Two atoms in a one-dimensional trap with a point barrier

Atoms A and B of masses 6 and 1 move on a continuous line, each in a harmonic trap with ħ = ω = 1, at whose centre sits a fixed point barrier C. Pairs repel by gδ(x − x′), with g(AB) = 1, g(AC) = 0.5 and g(BC) = 2. E is the second level of odd parity.

Bounds are rounded outwards (lower ones down, upper ones up). Gaps come from the printed numbers.

In mass-scaled coordinates this is a plane oscillator, where a pair of reduced mass μ makes a δ line of strength γ = g√μ: 1√(6/7) = 0.92582 for AB, 0.5√6 = 1.2247 for AC and 2√1 = 2.0000 for BC. Each ordering fills a wedge of angle φ, with cos²φ = (6/7) × 6/6² = 1/7 (67.792°) for BAC, cos²φ = (6/7) × 1/1² = 6/7 (22.208°) for ABC and φ = 90° for ACB. Free levels are 2, 2, 4, 4, 4, 4, 6, 6, …, and hard cores on all three pairs give 1 + 180°/67.792° in BAC, so 2 ≤ E ≤ 3.656.

In the free states with (1, 0) and (0, 1) quanta along and across AB, √π V = 0.92582 × [[1, 0], [0, 0]] + 1.2247 × [[1/7, 0.3499], [0.3499, 6/7]] + 2.0000 × [[6/7, −0.3499], [−0.3499, 1/7]] ≈ [[2.815, −0.271], [−0.271, 1.335]], with eigenvalues 1.287 and 2.863, so first order estimates 2 + 2.863/√π = 3.615.

Weinstein weakens each line by letting it act on only n Hermite modes. With G their free resolvent, each negative eigenvalue of 1/γ + G(ε) is a level lifted above ε. Take ε = 2.85 and the mode x exp(−x²/2), which leaves 1.35 for the motion across. On one line G = Γ(−0.425)/2Γ(0.075) = −0.1421. Between lines whose directions differ by θ, √π G = Σⱼ C(2j, j) 4⁻ʲ cos²ʲ⁻¹θ (cos²θ − 2j sin²θ)/(2j + 2 − ε):
AB and AC, θ = 67.792°: √(1/7) × [−1/0.85 − (11/14)/1.15 − (69/392)/3.15 − (25/784)/5.15 − 0.00535/7.15 + …], so the whole series gives G = −0.4100
AB and BC, θ = 22.208°: √(6/7) × [−1/0.85 + (2/7)/1.15 + (9/98)/3.15 − (135/2744)/7.15 + …], so G = −0.5069
AC and BC, θ = 180° − 90.000°: G = 0 at a right angle.
On AB, AC and BC, 1/γ + G = [[1.0801 − 0.1421, −0.4100, −0.5069], [−0.4100, 0.8165 − 0.1421, 0], [−0.5069, 0, 0.5000 − 0.1421]], with eigenvalues −0.0088, 0.569 and 1.41. Of two free levels under 2.85, one can stay, so E ≥ 2.85. At 2.9, [[0.988, −0.403, −0.467], [−0.403, 0.724, 0], [−0.467, 0, 0.408]] lifts zero of two, too few.

Rayleigh–Ritz with polynomials in each wedge's polar coordinates gives upper bounds. Gaps are relative to the shift from 2, about 0.866.
n | trial functions | lower | upper | gap | time
1 | 6 | 2.85 | 3.09 | 28% | 0.12 s
2 | 18 | 2.8654 | 2.8693 | 0.45% | 0.15 s
4 | 60 | 2.86624 | 2.86636 | 0.014% | 0.21 s
8 | 126 | 2.866337 | 2.866355 | 0.0021% | 0.39 s
16 | 270 | 2.8663514 | 2.8663541 | 0.00031% | 1.0 s
32 | 432 | 2.86635361 | 2.86635409 | 5.5×10⁻⁵% | 3.8 s
So 2.86635361 ≤ E ≤ 2.86635409. Eight modes give 2.583 without AB (whose trial ⟨V⟩ is 0.195), 2.820 without AC (whose trial ⟨V⟩ is 0.056) and 2.616 without BC (whose trial ⟨V⟩ is 0.168).

The same methods enclose the other low levels of this symmetry.
level | free | bounds (lower at n = 8) | all cores hard
lowest | 2 | [2.472733, 2.472735] | 1 + 180°/90.000° ≈ 3.000 in ACB
third | 4 | [4.385760, 4.385765] | 3 + 180°/90.000° ≈ 5.000 in ACB
fourth | 4 | [4.443827, 4.443828] | 1 + 360°/90.000° ≈ 5.000 in ACB
fifth | 4 | [4.727416, 4.727453] | 3 + 180°/67.792° ≈ 5.655 in BAC
sixth | 4 | [4.910311, 4.910333] | 1 + 360°/67.792° ≈ 6.310 in BAC

Scaling all couplings:
g(AB), g(AC), g(BC) | lower at n = 16 | upper
0.1, 0.05, 0.2 | 2.1507351 | 2.1507352
0.5, 0.25, 1 | 2.5772419 | 2.5772429
2, 1, 4 | 3.1358285 | 3.1358342
10, 5, 20 | 3.514130 | 3.514142